Two-electron density-matrix bounds for CaO⁻, (9e, 8o)

The bond length is set to 1.86 Å. H is the Coulomb Hamiltonian of 9 electrons in the 8 natural orbitals of a ²A₁ CASSCF/cc-pVTZ solution, with 10 inner orbitals (6 a₁, 2 b₁, 2 b₂) kept full. This finite model is defined by its integrals in double precision, and its lower bounds say nothing about the continuum.

Orbitals (C2v labels; main atomic weights; outer means beyond the valence shells):
1 (a₁): O 2sσ
2 (a₁): O 2pσ
3 (b₁), 4 (b₂): O 2pπ
5 (a₁): σ on Ca; Ca 4s 58%, Ca 4p 24%, non-valence 15%
6 (b₁), 7 (b₂): outer O pπ
8 (a₁): outer O pσ

The determinant Φ with occupations |22221000⟩ and unpaired spins up lies at −751.6087 hartree. E is H's lowest doublet eigenvalue, in millihartree (mEh) from there, and −E will be called the correlation energy. How closely does each positivity condition bound E, and what does it forbid?

Energy bounds are rounded outwards (lower ones down, upper ones up). The gaps and percentages that follow come from the printed numbers, and are rounded down where marked ≥.

⟨H⟩ is linear in the one- and two-electron density matrices (the moments), so its minimum under conditions that every state obeys is a lower bound, here certified in interval arithmetic. The minimizing moments are called the optimum. With annihilators a, occupations n = a†a and their total N, ⟨B†B⟩ ≥ 0 for any linear combination B of monomials aa (D), a†a† (Q) or a†a (G). For aaa (T1) or a†aa (T2), the three-electron terms cancel in ⟨B†B + BB†⟩ ≥ 0. With S_z = S = 1/2, the sum rules are ⟨X(N↑ − 5)⟩ = ⟨X(N↓ − 4)⟩ = ⟨XS₊⟩ = 0 for X = 1 or a†a. They fix 10 ↑↑, 20 ↑↓ and 6 ↓↓ electron pairs, and 3, 12 and 6 hole pairs. The 876 distinct moments fill blocks of these sizes.
operators | A₁ | A₂ | B₁ | B₂
D, Q, ΔS_z = 0 | 24 | 8 | 16 | 16
D, Q, ΔS_z = ±1 | 8 | 4 | 8 | 8
G, ΔS_z = 0 | 48 | 16 | 32 | 32
G, ΔS_z = ±1 | 24 | 8 | 16 | 16
T1, ΔS_z = ±1/2 | 64 | 48 | 56 | 56
T1, ΔS_z = ±3/2 | 12 | 16 | 14 | 14
T2, ΔS_z = ±1/2 | 224 | 144 | 184 | 184
T2, ΔS_z = ±3/2 | 64 | 48 | 56 | 56

H couples Φ by V = 253 mEh to a function with occupations |22111110⟩ that lies Δ = 1483 above it, so those two alone reach about Δ/2 − √(V² + Δ²/4) = −42. Full CI (616 ²A₁ functions) gives a state Ψ with the leading weights |22221000⟩ 0.943, |22111110⟩ 0.013, |21121101⟩ 0.0091, |21211011⟩ 0.0091, |22021200⟩ 0.0082, |22201020⟩ 0.0082 and occupations 1.998, 1.968, 1.958, 1.958, 1.001, 0.043, 0.043, 0.031. Ψ proves E ≤ −125.073 and is numerically exact, so a lower bound's gap to that is its own slack. Among cheaper upper bounds, CISD (79 functions) gives −116.6, CISDT (258 functions) gives −117.3 and CISDTQ (478 functions) gives −124.83, with excitations counted by orbital occupations.

In the ladder, Pauli caps each spin orbital at one electron. An eigenvalue is the least value of a condition's mean square over B with coefficients of norm 1, and the last column has those below −10⁻⁵ of the next two conditions, at each optimum.
conditions | E ≥ | gap | gap over −E | seconds | eigenvalues
D | −4919 | 4793.927 | 3833% | 0.5 | Q −2.2, G −7.2
D+Pauli | −3865 | 3739.927 | 2990% | 0.6 | Q −1.0, G −4.6
DQ | −903 | 777.927 | 622% | 0.5 | G −1.4, T1 −0.33
DG | −144.44 | 19.367 | 15% | 0.8 | Q −0.042, T1 −0.032
DQG | −129.18 | 4.107 | 3.3% | 1.0 | T1 −0.0012, T2 −0.0020
DQG+T1 | −128.34 | 3.267 | 2.6% | 2.6 | T2 −0.0015
DQG+T2 | −125.667 | 0.594 | 0.47% | 15 | –
DQG+T1+T2 | −125.667 | 0.594 | 0.47% | 16 | –

D alone lets orbital 1 [O 2sσ] hold 4.33 electrons, and Pauli closes 22% of the D gap.

The D+Pauli optimum violates Q, for example on orbitals 1 [O 2sσ] and 5 [σ on Ca]. For B = a†₁↑a†₅↓, B†B = (1−n₁↑)(1−n₅↓) = 1 − n₁↑ − n₅↓ + n₁↑n₅↓ has the mean 0.001 in Ψ, but −0.957 in that optimum. In all, Q closes 79% of the D+Pauli gap. Imposing this inequality alone gives E ≥ −3790, or 2.5% of the gain from Q. All of Q on these 2 orbitals gives E ≥ −3454, or 14% of that gain.

The DQ optimum violates G, for example on orbitals 1 [O 2sσ] and 5 [σ on Ca]. For B = a†₅↑a₁↓, B†B = n₁↓(1−n₅↑) = n₁↓ − n₁↓n₅↑ has the rounded mean 0.000 in Ψ, but −0.083 in that optimum. In all, G closes 99.5% of the DQ gap. Imposing this inequality alone gains next to nothing. All of G on these 2 orbitals gains next to nothing.

The DG optimum violates Q, for example on orbitals 3 [O 2pπ] and 6 [outer O pπ]. Take B₁ = a†₆↑a†₆↓ and B₂ = a†₃↑a†₃↓.
rounded mean of | Ψ | DG
B₁†B₁ = (1−n₆↑)(1−n₆↓) = 1 − n₆↑ − n₆↓ + n₆↑n₆↓ | 0.967 | 0.965
B₂†B₂ = (1−n₃↑)(1−n₃↓) = 1 − n₃↑ − n₃↓ + n₃↑n₃↓ | 0.009 | 0.005
B₁†B₂ = a₆↓a₆↑a†₃↑a†₃↓ = a†₃↑a†₃↓a₆↓a₆↑ | −0.093 | −0.108
In the last column the cross term's size exceeds the Cauchy–Schwarz limit √(0.965×0.005) = 0.069. For B = B₁ + 7B₂, ⟨B†B⟩ = 0.965 + 49×0.005 − 14×0.108 = −0.302, against 0.106 in Ψ. In all, Q closes 79% of the DG gap. Imposing this 2×2 block alone gives E ≥ −144.21, or 1.5% of the gain from Q. All of Q on these 2 orbitals gives E ≥ −144.19, or 1.6% of that gain.

The DQG optimum violates T1, for example on orbitals 3 [O 2pπ] and 6 [outer O pπ]. For B = a₆↓a₃↓a₃↑ (braces are anticommutators), {B†, B} = n₃↑n₃↓n₆↓ + (1−n₃↑)(1−n₃↓)(1−n₆↓) = 1 − n₃↑ − n₃↓ − n₆↓ + n₃↑n₃↓ + n₃↑n₆↓ + n₃↓n₆↓ has the mean 0.0007 in Ψ, but −0.0005 in that optimum. In all, T1 closes 20% of the DQG gap. Imposing this inequality alone gains next to nothing. All of T1 on these 2 orbitals gains next to nothing.

The DQG optimum violates T2, for example on orbitals 4 [O 2pπ] and 6, 7 [outer O pπ]. For B = a†₆↑a₇↓a₄↓, {B†, B} = n₄↓(1−n₆↑)n₇↓ + (1−n₄↓)n₆↑(1−n₇↓) = n₆↑ − n₄↓n₆↑ + n₄↓n₇↓ − n₆↑n₇↓ has the mean 0.0008 in Ψ, but −0.0006 in that optimum. In all, T2 closes 86% of the DQG gap. Imposing this inequality alone gains next to nothing. All of T2 on these 3 orbitals gains next to nothing.

The DQG+T1 optimum violates T2, for example on orbitals 1 [O 2sσ] and 2 [O 2pσ]. For B = a†₁↑a₂↑a₁↓, {B†, B} = (1−n₁↑)n₁↓n₂↑ + n₁↑(1−n₁↓)(1−n₂↑) = n₁↑ − n₁↑n₁↓ − n₁↑n₂↑ + n₁↓n₂↑ has the mean 0.00004 in Ψ, but −0.00016 in that optimum. In all, T2 closes 82% of the DQG+T1 gap. Imposing this inequality alone gains next to nothing. All of T2 on these 2 orbitals gives E ≥ −128.32, or 0.7% of the gain from T2.

The optima's moments, here and above, are uncertified. In this selection, n with no arrow counts both spins, and S is an orbital's spin.
rounded mean of | Ψ | DQG+T1+T2 | DQG+T1 | DQG | DQ
n₁ | 1.998 | 1.998 | 1.998 | 1.997 | 1.843
n₂ | 1.968 | 1.968 | 1.965 | 1.965 | 1.559
n₃, n₄ | 1.958 | 1.957 | 1.955 | 1.953 | 1.625
n₅ | 1.001 | 1.001 | 1.003 | 1.008 | 1.342
n₆, n₇ | 0.043 | 0.044 | 0.046 | 0.046 | 0.370
n₈ | 0.031 | 0.031 | 0.033 | 0.032 | 0.266
a†₆↑a†₆↓a₃↓a₃↑ | −0.093 | −0.094 | −0.097 | −0.098 | −0.330
a†₈↑a†₈↓a₂↓a₂↑ | −0.069 | −0.070 | −0.074 | −0.075 | −0.260
a†₆↑a†₆↓a₁↓a₁↑ | −0.017 | −0.017 | −0.018 | −0.021 | −0.016
S₃·S₆ | −0.016 | −0.016 | −0.017 | −0.017 | 0.012
S₂·S₈ | −0.013 | −0.013 | −0.014 | −0.014 | 0.008

So −125.667 ≤ E ≤ −125.073. CISD provably holds at least 116.6/129.18 ≥ 90.2% of the correlation energy by DQG, and 116.6/125.667 ≥ 92.7% by DQG+T1+T2.